Weighted Anderson clusters for a spin-(2, 1, ½) Heisenberg strip with three sites and one pentagon per cell

Each cell n ∈ ℤ has spins aₙ, bₙ and cₙ of lengths 2, 1 and ½ (ħ = 1), and

H = Σₙ [aₙ·bₙ + aₙ·cₙ + cₙ·aₙ₊₁ + bₙ·bₙ₊₁].

Bound the ground-state energy per cell, e, by sharing each coupling among its copies in a finite cluster, equally and then optimally.

Gaps come from the printed, rounded bounds.

If the translates of K add up to H, then e is at least K's lowest level. All bounds are verified and rounded outwards. On the consecutive sites a₁, b₁, c₁, a₂, b₂, c₂ (written a₁…c₂), equal shares give

K = (1/2) (a₁·b₁ + a₂·b₂ + a₁·c₁ + a₂·c₂) + c₁·a₂ + b₁·b₂.

The lowest sectors of K begin at −5.187 for total spin 0 (10 multiplets), −5.898 for 1 (26), −5.802 for 2 (33) and −5.099 for 3 (31). So e ≥ −5.898.

The lowest multiplet has ⟨a₁·b₁⟩ = −2.593 and ⟨a₂·b₂⟩ = −2.548; ⟨a₁·c₁⟩ = 0.01 and ⟨a₂·c₂⟩ = −1.49. To first order, moving part of a positive coupling to a copy with a higher mean raises the level. Optimizing and rounding gives

K = 0.5 a₁·b₁ + 0.5 a₂·b₂ + a₁·c₁ + c₁·a₂ + b₁·b₂.

The lowest sectors of K begin at −5.138 for total spin 0, −5.477 for 1, −5.5112 for 2 and −5.5112 for 3. So e ≥ −5.512. These shares leave c₂ out altogether.

Matrix-product states of bond dimension χ give e ≤ −4.838 (χ = 2), −5.155 (χ = 4), −5.214 (χ = 8), −5.224 (χ = 16) and −5.227 (χ = 32 to 48). For 7 of the 12 clusters tried, picked by their results, the table has the lower bound with equal shares, that level's total spin, and the bound with optimized shares. A gap is the distance to −5.227 as a fraction of |e| ≈ 5.227.

cluster | spins | states | equal shares | total spin | gap | optimized | gap | time
a₁…b₂ | 5 | 450 | −5.512 | 5/2 | 5.5% | −5.512 | 5.5% | 0.02 s
a₁…c₂ | 6 | 900 | −5.898 | 1 | 13% | −5.512 | 5.5% | 0.07 s
b₁…a₃ | 6 | 900 | −6.522 | 3 | 25% | −6.431 | 23% | 0.06 s
c₁…b₃ | 6 | 900 | −5.898 | 1 | 13% | −5.512 | 5.5% | 0.09 s
b₁…b₃ | 7 | 2700 | −5.936 | 2 | 14% | −5.465 | 4.6% | 0.2 s
a₁…b₃ | 8 | 13500 | −5.435 | 3 | 4.0% | −5.333 | 2.0% | 0.6 s
a₁…c₃ | 9 | 27000 | −5.586 | 3/2 | 6.9% | −5.333 | 2.0% | 2 s

So −5.333 ≤ e ≤ −5.227. The lower bound comes from the row a₁…c₃, whose shares are listed below. The cluster b₁…a₃, which cuts a₁·b₁, a₁·c₁, b₀·b₁ on the left and a₃·b₃, a₃·c₃, b₂·b₃ on the right, leaves an optimized gap of 1.204, which is 4.2 times the 0.285 of a₁…c₂, which cuts c₀·a₁, b₀·b₁ on the left and c₂·a₃, b₂·b₃ on the right. On b₁…b₃ optimizing gains 0.471. With the rest kept equal, reweighting aₙ·bₙ alone recovers 17% of the unrounded gain; cₙ·aₙ₊₁ alone, 46%; bₙ·bₙ₊₁ alone, 29% (separate gains need not add up).

On a₁…c₃, the rounded shares below, listed from left to right, prove e ≥ −5.333. At the optimum, some state of the lowest level gives all copies of a term one mean. The means are uncertified.

term | copies' means at equal shares | new shares | common mean at the optimum | trial state
aₙ·bₙ | −2.74, −2.41, −2.72 | 0.22, 0.56, 0.22 | −2.222 | −2.592
aₙ·cₙ | −0.52, −0.41, −1.49 | 0.49, 0.51, 0 | −1.073 | −1.004
cₙ·aₙ₊₁ | −1.24, −1.28 | 0.51, 0.49 | −1.075 | −1.004
bₙ·bₙ₊₁ | −0.91, −0.89 | 0.5, 0.5 | −0.963 | −0.627

With coupling J on bₙ·bₙ₊₁, the cluster a₁…c₂ has these rounded best shares. The upper bounds use χ ≤ 16.

J | equal-share bound | shares of aₙ·bₙ | aₙ·cₙ | e ≥ | e ≤
0.25 | −5.415 | 0.5, 0.5 | 1, 0 | −5.217 | −5.159
0.5 | −5.454 | 0.5, 0.5 | 1, 0 | −5.177 | −5.107
1.5 | −6.568 | 0.5, 0.5 | 1, 0 | −6.222 | −5.652
2 | −7.329 | 0.5, 0.5 | 1, 0 | −6.994 | −6.191